Extended Bose–Hubbard model on the zigzag chain at filling 1

Each site of the infinite zigzag chain (short bonds join i to i + 1, and long bonds i to i + 2) holds any number of bosons, n = b†b. A site has 2 short bonds and 2 long bonds.
H = −Σ_short K_ij − 0.1 Σ_long K_ij + 2 Σ_short n_i n_j + 0.2 Σ_long n_i n_j + Σ u_i, with K_ij = b_i†b_j + h.c. and u = 2n(n − 1).
Bound e, the lowest energy per site at mean density ⟨n⟩ = 1.

Bounds and percentage ranges are rounded outwards (lower ends down, upper ends up). Gaps and other percentages come from the printed numbers.

Anderson's bound writes H as a sum of overlapping cluster Hamiltonians h, each at least its lowest level. A chemical potential handles the density: replacing u by v = u − 2n shifts e by −2. Each h conserves N = Σ n, so small N can be diagonalized (levels at or near the minimum are rounded down, to certified floors). For the tail of large N, h is bounded by a sum of one-site floors, since ±K_ij ≤ n_i + n_j, and n_i n_j ≥ 0.
A short bond has h = −K₁₂ + 2n₁n₂ + (5/11)(v₁ + v₂). On |1, 1⟩, |2, 0⟩ (symmetrized) it is [2/11, −2; −2, 0]. For N = 0…5 the lowest levels are 0, −1.909, −1.9112, −0.006, 3.805, 9.522. For whole n the floor is (10/11)n² − (31/11)n ≥ 2n − 69/11 on each end, so h ≥ 2N − 138/11, which is at least −0.5455 from N = 6 on.
A long bond has 0.1 times the h of a short bond.
So e ≥ 2 − 1.9112 − 0.1912 ≥ −0.103.

For the star of bonds around a site, let h be 0.7u − 2.72n at the centre, plus the mean of 0.26u − 1.67n − K + 2n n_centre over its 2 short neighbours, plus the mean of 0.04u − 0.19n − 0.1K + 0.2n n_centre over its 2 long neighbours. For N = 0…7 the lowest levels are 0, −2.957, −3.828, −3.925, −3.9402, −3.936, −3.896, −3.834, and none is below −3.751 from there to N = 31. For whole n the floor is 1.4n² − 5.22n ≥ 0.7n − 6.24 on the centre, 0.26n² − 1.595n ≥ 0.7n − 5.02 on each of 2 tips and 0.04n² − 0.185n ≥ 0.7n − 4.895 on each of 2 tips, so h ≥ 0.7N − 26.07, which is at least −3.67 from N = 32 on. The stars add up to H with u replaced by u − 4.58n, so e ≥ 4.58 − 3.9402 ≥ 0.639.

Trial states bound e from above. The best Gutzwiller product of one-site states that was found has probabilities P(0), P(1), … ≈ 0.208, 0.598, 0.181, 0.013, <0.001, … with |⟨b⟩| = 0.91. From its unrounded amplitudes, on-site energy 0.8891, neighbours' interaction 2.2 and hopping −1.8068 give e ≤ 1.283. Products of clusters of 2 sites, holding 1/2 of the short bonds, give 1.092. Matrix-product states of bond dimension 2, 4, 8 and 12 give 0.896, 0.832, 0.822 and 0.822.

In the table, a cluster's bonds first have equal weights within a class, each with its share of its ends. Then each u, n, K_ij and n_i n_j gets its own weight. The chemical potential is optimized for every entry. Sectors up to the listed N are certified one by one, on symmetric states, which hold the lowest level by Perron–Frobenius. A star's rim is the bonds among its tips. An asterisk means that the tail's floor is reached, so a higher N could do better. Gaps from the reweighted bounds to 0.822 are relative to T = 1.95, the size of the hopping energy in the matrix-product state.
clusters | sites | N ≤ | states in the largest sector | e ≥ (equal) | e ≥ (reweighted) | gap | seconds
bonds | 2, 2 | 24 | 13 | −0.103 | −0.103 | 47% | 0.1
triangles | 3 | 15 | 72 | 0.468 | 0.512 | 16% | 0.4
two triangles on one bond | 4 | 26 | 1834 | 0.601 | 0.665 | 8.1% | 2
stars | 5 | 32 | 16473 | 0.597 | 0.646* | 9.0% | 24
stars with their rims | 5 | 32 | 29529 | 0.658 | 0.723 | 5.1% | 29
6 consecutive sites | 6 | 28 | 118728 | 0.692 | 0.752* | 3.6% | 160

For the 6 consecutive sites, leaving the weights of n, of u or of the bonds unoptimized gives 0.745, 0.711 or 0.704. With all weights free, also making equivalent sites agree on every P(n) up to n = 4 gives 0.754. Thus 0.754 ≤ e ≤ 0.822, and the Gutzwiller bound is too high by 23% to 28% of T.

With the hopping scaled by s, using reweighted two triangles on one bond:
s | e ≥ | Gutzwiller e ≤ | its largest |⟨b⟩|
1/4 | 2.042 | 2.200 | 0
1/2 | 1.640 | 2.069 | 0.72
3/4 | 1.165 | 1.713 | 0.86
5/4 | 0.150 | 0.817 | 0.93
3/2 | −0.372 | 0.331 | 0.95
2 | −1.432 | −0.678 | 0.97
As e is concave in s, the true hopping energy at s = 1 is at least (−1.432 − 0.822)/1 = −2.254 and at most (0.822 − 1.64)/0.5 = −1.636.